Is there a complete gap above band 1 of a centred rectangular lattice with plane group cm?

An atom in the infinite continuum has H = −∇² + V with

V = cos x sin y + 0.5 sin 2y.

The coordinates are the phases bᵢ·r of the conventional cell's reciprocal basis, so ∇² = ∂x² + 0.5∂y², with energies in units of ħ²b₁²/2m. Reciprocal vectors G = (h, j) have integer entries with h + j even, and |G|² = h² + 0.5j². Bound Δ = min E₂(k) − max E₁(k), over the whole Brillouin zone of the primitive cell.

Bounds are rounded outwards (lower ones down, upper ones up), and squared distances are rounded up. Percentages and bounds on Δ come from the printed numbers, unless marked “before rounding” or “by slope”.

Term by term V ≥ −(1×1 + 0.5×1) = −1.5, and subdividing the cell proves V ≥ v = −1.3. Treated as separate oscillators (uncertified), the wells give Δ ≈ 1.3.

well at (in units of π) | per primitive cell | V | curvatures κ | quanta √(2κ) | lowest level
(0, 5/3) | 1 | −1.30 | 0.866, 1.30 | 1.32, 1.61 | 0.17

Symmetry and time reversal leave 1/4 of the zone, a quadrilateral with corners Γ = (0, 0), (0, 1), (3/4, 0) and (1/4, 1), where |k|² ≤ 9/16. Plane waves up to a cutoff give upper bounds. On the rest H(k) ≥ d(G) = (|G| − |k|max)² − 1.3. If every d exceeds 1.3, subtracting Σ V|G⟩⟨G|V/(d − 1.3) over them (Schur) gives a lower matrix, whose levels below 1.3 are lower bounds at every k. Where a coarse search puts the edges, the two matrices give:

G² up to | waves | least d | E₁ at (3/20, 1) | E₂ at (1/2, 1/2)
4 | 9 | (√5.5 − 0.750)² − 1.3 ≈ 1.2 | ≤ 0.041, no lower bound | ≤ 0.484, no lower bound
9.5 | 23 | (√12 − 0.750)² − 1.3 ≈ 6.1 | [0.00054, 0.00104] | [0.46252, 0.46276]
22 | 51 | (√24 − 0.750)² − 1.3 ≈ 15.9 | [0.000726, 0.000727] | [0.462612, 0.462613]

With 51 waves, the symmetry points and corners show that Δ ≤ 0.463 + 0.001 = 0.464:

k | levels for V = 0 | E₁ | E₂
Γ | 0, 3/2 (×4) | [−0.225, −0.224] | [1.189, 1.190]
(1/2, 1/2) | 3/8 (×2) | [−0.065, −0.064] | [0.462, 0.463]
(0, 1) | 1/2 (×2) | [−0.001, 0.000] | [0.550, 0.551]
(3/4, 0) | 9/16 (×3) | [−0.004, −0.003] | [0.523, 0.524]

In between, use that H(k) − |k|² is affine in k. Cut the domain into six cells and freeze the lowest state of each centre. Its energy is at least E₁ and convex in k, so the corners prove E₁ ≤ 0.136, as the worst cell keeps the better bound that the same test gave on a larger cell, from which it was cut:

corners | top Ritz value there | bound kept from a larger cell
Γ, (0, 1), (1/8, 1/2) | −0.173, 0.152, −0.124 | 0.136 on Γ, (0, 1), (1/4, 1)
Γ, (3/8, 0), (1/2, 1/2) | −0.182, −0.122, 0.053 | –
Γ, (1/2, 1/2), (1/8, 1/2) | −0.182, 0.053, −0.120 | –
(1/8, 1/2), (0, 1), (1/4, 1) | −0.047, 0.045, 0.054 | –
(1/8, 1/2), (1/2, 1/2), (1/4, 1) | −0.066, −0.018, 0.079 | –
(3/8, 0), (3/4, 0), (1/2, 1/2) | −0.071, 0.074, −0.014 | –

For E₂, cut the domain afresh, and in each cell add to the lower matrix a large multiple of the projector on the centre's lowest state. That has rank one, so the least eigenvalue μ is still at most E₂. For any point c, μ − |k − c|² is concave in k, so its least value at the corners bounds the whole cell. With rounded entries this gives E₂ ≥ 0.364, as the worst cell keeps the better bound that the same test gave on a larger cell, from which it was cut:

corners | μ there | c | squared distance to c | least difference | bound kept from a larger cell
Γ, (0, 1), (1/4, 1) | 1.155, 0.466, 0.439 | (0.18, 1) | 0.533, 0.033, 0.005 | 0.433 | –
Γ, (1/4, 1/4), (1/8, 1/2) | 1.186, 0.713, 0.729 | (0.21, 0.33) | 0.099, 0.005, 0.022 | 0.707 | –
Γ, (3/8, 0), (1/2, 1/2) | 1.162, 0.651, 0.356 | (1/2, 1/2) | 0.375, 0.141, 0 | 0.356 | 0.364 on Γ, (3/4, 0), (1/2, 1/2)
(1/8, 1/2), (1/2, 1/2), (1/4, 1) | 0.682, 0.438, 0.475 | (0.4, 0.7) | 0.096, 0.030, 0.068 | 0.407 | –
(1/4, 1/4), (1/2, 1/2), (1/8, 1/2) | 0.708, 0.393, 0.730 | (1/2, 1/2) | 0.094, 0, 0.141 | 0.393 | –
(3/8, 0), (3/4, 0), (1/2, 1/2) | 0.614, 0.477, 0.441 | (0.6, 0.3) | 0.096, 0.068, 0.030 | 0.409 | –

Conversely, E₁ ≥ 0.000755 at (9/64, 1), found by the bisection below, and E₂ ≤ 0.462613 at (1/2, 1/2), so Δ ≤ 0.461858. The slack is the distance to that, as a share of its size. Now bisect the worst cell repeatedly, each half keeping its parent's bound if that is better. Here the corner values and distances aren't rounded. For comparison, the last column uses only that √(E + 1.3) has slope at most 1 in k, with at least as many cells.

cells | max E₁ ≤ | min E₂ ≥ | Δ ≥ | slack | time | Δ ≥, by slope
2 + 2 | 0.197 | 0.220 | 0.023 | 95% | 9 ms | −1.712
6 + 6 | 0.136 | 0.364 | 0.228 | 51% | 38 ms | −0.857
24 + 24 | 0.021 | 0.453 | 0.432 | 6.5% | 0.2 s | −0.177
100 + 100 | 0.000822 | 0.462611 | 0.461789 | 0.015% | 0.7 s | 0.225

So 0.461789 ≤ Δ ≤ 0.461858, and the gap is complete. Before rounding, the cutoff's uncertainty in the two levels behind the upper bound makes up under 1% of this interval. Discarding the cells whose bounds rule them out puts the maximum within 0.079 of (9/64, 1) and the minimum within 0.0017 of (1/2, 1/2), up to symmetry, so the gap is indirect. The oscillator estimate is about 2.8 times the gap.

The same proof at other depths gives:

V scaled by | max E₁ | min E₂ | Δ
0.25 | [0.445, 0.446] | [0.424, 0.426] | [−0.022, −0.019]
0.5 | [0.311, 0.312] | [0.454, 0.455] | [0.142, 0.144]
0.75 | [0.162, 0.163] | [0.465, 0.466] | [0.302, 0.304]
1 | [0.000755, 0.000822] | [0.462611, 0.462613] | [0.461789, 0.461858]

The gap opens between 0.25 and 0.5 times this depth.